Casimir bounds for Mn₁₀ as a 10-site fragment of the simple cubic lattice

Sites 1, 3, 5, 6, 8 are Mn³⁺ (s = 2); sites 2, 4, 7, 9, 10 are Mn²⁺ (s = 5/2). H = Σ J Sᵢ·Sⱼ over 12 bonds (model values, cm⁻¹):
J = 6 on 4–10, 7–10, 9–10
J = 4 on 1–3, 2–3, 3–5, 6–7
J = −2 on 2–8, 3–4, 3–9, 6–9, 8–9
Bound E₀, the lowest of its 2.4×10⁷ energies, by splitting H into solvable pieces.

Bounds are rounded outwards (lower ones down, upper ones up). Gaps, the slack and its shares come from the printed numbers.

If H is a sum of pieces, E₀ is at least the sum of their lowest eigenvalues. S(A) sums the spins on the sites A, so S(A)² = Σ s(s+1) + 2Σ Sᵢ·Sⱼ. Two such spins of sizes a and b, coupled to c (written a ⊗ b → c), have S(A)·S(B) = [c(c+1) − a(a+1) − b(b+1)]/2. Images are under (1 5).

Minimizing each bond, E₀ ≥ −2×4×2×(2 + 1) − 2×4×2×(5/2 + 1) − 5×2×2×(5/2) − 3×6×(5/2)×(5/2 + 1) = −311.5. That would need S₁₀·S(4,7,9) = −3×8.75 = −26.25, below its minimum −21.25.

A star is a site with some of its neighbours. A linear program shares the couplings among stars:
  4 S₃·S(1,2,5) ≥ −4×2×(13/2 + 1) = −60
  6 S₁₀·S(4,7,9) ≥ −6×(5/2)×(15/2 + 1) = −127.5
  −2 S₂·S₈ ≥ −2×(5/2)×2 = −10
  −2 S₃·S₄ ≥ −2×2×(5/2) = −10
  −2 S₃·S₉ ≥ −2×2×(5/2) = −10
  4 S₆·S₇ ≥ −4×2×(5/2 + 1) = −28
  −2 S₆·S₉ ≥ −2×2×(5/2) = −10
  −2 S₈·S₉ ≥ −2×2×(5/2) = −10
So E₀ ≥ −60 − 127.5 − 10 − 10 − 10 − 28 − 10 − 10 = −265.5. Bicliques such as S(2,9)·S(3,8) gain nothing.

S(A)², S(B)² and S(A)·S(B) commute, so mixed pieces are solvable too, bonded or not:
  6 S₁₀·S(4,7,9) + S(4,7,9)² is least at 5/2 ⊗ 15/2 → 5: 6×(−21.25) + 63.75 = −63.75
  4 S₃·S(1,5) ≥ −4×2×(4 + 1) = −40
  −2 S₈·S(2,3) + 2 S(2,3)² is least at 2 ⊗ 1/2 → 5/2: −2×1 + 2×0.75 = −0.5
  −2 S₉·S(3,8) + S(3,8)² is least at 5/2 ⊗ 2 → 9/2: −2×5 + 6 = −4
  −2 S₉·S(6,7) + 2 S(6,7)² is least at 5/2 ⊗ 1/2 → 3: −2×1.25 + 2×0.75 = −1
  −2 S₃·S₄ ≥ −2×2×(5/2) = −10
  −2 S₄·S₇ ≥ −2×(5/2)×(5/2) = −12.5
  −2 S₄·S₉ ≥ −2×(5/2)×(5/2) = −12.5
Pairs in several pieces get their full J: 2 − 2 = 0 on 3–8, 4–7, 4–9, 7–9. Subtract the squares' s(s+1) terms, 7×8.75 + 6×6 = 97.25. So E₀ ≥ −63.75 − 40 − 0.5 − 4 − 1 − 10 − 12.5 − 12.5 − 97.25 = −241.5.

Any state's mean energy bounds E₀ from above. A collinear state with 3, 4, 7, 9 down frustrates 6–9, 8–9 and gives −3×37.5 − 2×20 − 2×16 − 3×10 + 2×10 = −194.5. In a coupled state Sᵢ acts as gᵢS(A) (projection theorem), with g = 1 at first. Joining A to B adds the energy K times the product S(A)·S(B), where K = Σ J gᵢgⱼ over the bonds between them:
  Align S(1,2,5) to 13/2: g = 4/13 for s = 2 and 5/13 for s = 5/2.
  Align S(4,7) to 5: g = 1/2.
  S(4,7) with S₆, 5 ⊗ 2 → 3: product (12 − 30 − 6)/2 = −12, K = 4×(1/2) = 2, energy −24; g scales by (30 − 12)/12 = 3/2 and −1/2.
  S(4,6,7) with S₉, 3 ⊗ 5/2 → 11/2: product (35.75 − 12 − 8.75)/2 = 7.5, K = −2×(−1/2) = 1, energy 7.5; g scales by (12 + 7.5)/35.75 = 6/11 and 5/11.
  S(1,2,5) with S₃, 13/2 ⊗ 2 → 9/2: product (24.75 − 48.75 − 6)/2 = −15, K = 2×4×(4/13) + 4×(5/13) = 4, energy −60; g scales by (48.75 − 15)/24.75 = 15/11 and −4/11.
  S(4,6,7,9) with S₁₀, 11/2 ⊗ 5/2 → 3: product (12 − 35.75 − 8.75)/2 = −16.25, K = 2×6×(9/22) + 6×(5/11) = 84/11, energy −1365/11; g scales by (35.75 − 16.25)/12 = 13/8 and −5/8.
  S(1,2,3,5) with S(4,6,7,9,10), 9/2 ⊗ 3 → 5/2: product (8.75 − 24.75 − 12)/2 = −14, K = −2×(−4/11)×(117/176) − 2×(−4/11)×(65/88) = 247/242, energy −1729/121; g scales by (24.75 − 14)/8.75 = 43/35 and −8/35.
  S(1…7,9,10) with S₈, 5/2 ⊗ 2 → 9/2: product (24.75 − 8.75 − 6)/2 = 5, K = −2×(645/1001) − 2×(−13/77) = −136/143, energy −680/143.
So E₀ ≤ −24 + 7.5 − 60 − 1365/11 − 1729/121 − 680/143 < −219.63, with S = 9/2.

method | certified E₀ | relative gap to −226.13
12 bonds | ≥ −311.50 | 38%
+ 46 stars | ≥ −265.50 | 17%
+ 3 bicliques | ≥ −265.50 | 17%
8 pieces as above | ≥ −241.50 | 6.8%
best mixed pieces found (3 s) | ≥ −235.35 | 4.1%
SDP, ⟨O†O⟩ ≥ 0 for O linear in the spins (37 moments, <0.1 s) | ≥ −286.40 | 27%
SDP, O quadratic (776 moments, 0.6 s) | ≥ −227.44 | 0.58%
collinear | ≤ −194.50 | 14%
coupled | ≤ −219.63 | 2.9%
matrix-product state (80 multiplets kept, S = 11/2, 3 s) | ≤ −226.13 | 0

Uncertified ⟨Sᵢ·Sⱼ⟩, averaged over images, in the matrix-product state (coupled state in brackets): −4.64 (−4.62) on 1–3, −5.20 (−5.77) on 2–3, 2.78 (3.22) on 2–8, 4.34 (3.38) on 3–4, 3.72 (3.76) on 3–9, −7.11 (−6.65) on 4–10, −6.25 (−6.00) on 6–7, −3.10 (−3.75) on 6–9, −6.55 (−6.65) on 7–10, 2.40 (−0.84) on 8–9, −6.83 (−7.39) on 9–10. The last split's slack, −226.13 + 241.5 = 15.37, divides among its pieces by how far their means in that state (from unrounded correlations) exceed their minima:
piece | mean | minimum | share with images
−2 S₈·S(2,3) + 2 S(2,3)² | 4.36 | −0.5 | 32%
4 S₃·S(1,5) | −37.1 | −40 | 19%
−2 S₉·S(3,8) + S(3,8)² | −1.47 | −4 | 16%
−2 S₉·S(6,7) + 2 S(6,7)² | 0.8 | −1 | 12%
−2 S₃·S₄ | −8.7 | −10 | 8%
−2 S₄·S₇ | −11.66 | −12.5 | 5%
−2 S₄·S₉ | −11.72 | −12.5 | 5%
6 S₁₀·S(4,7,9) + S(4,7,9)² | −63.38 | −63.75 | 2%
Rounding makes the shares total 99%.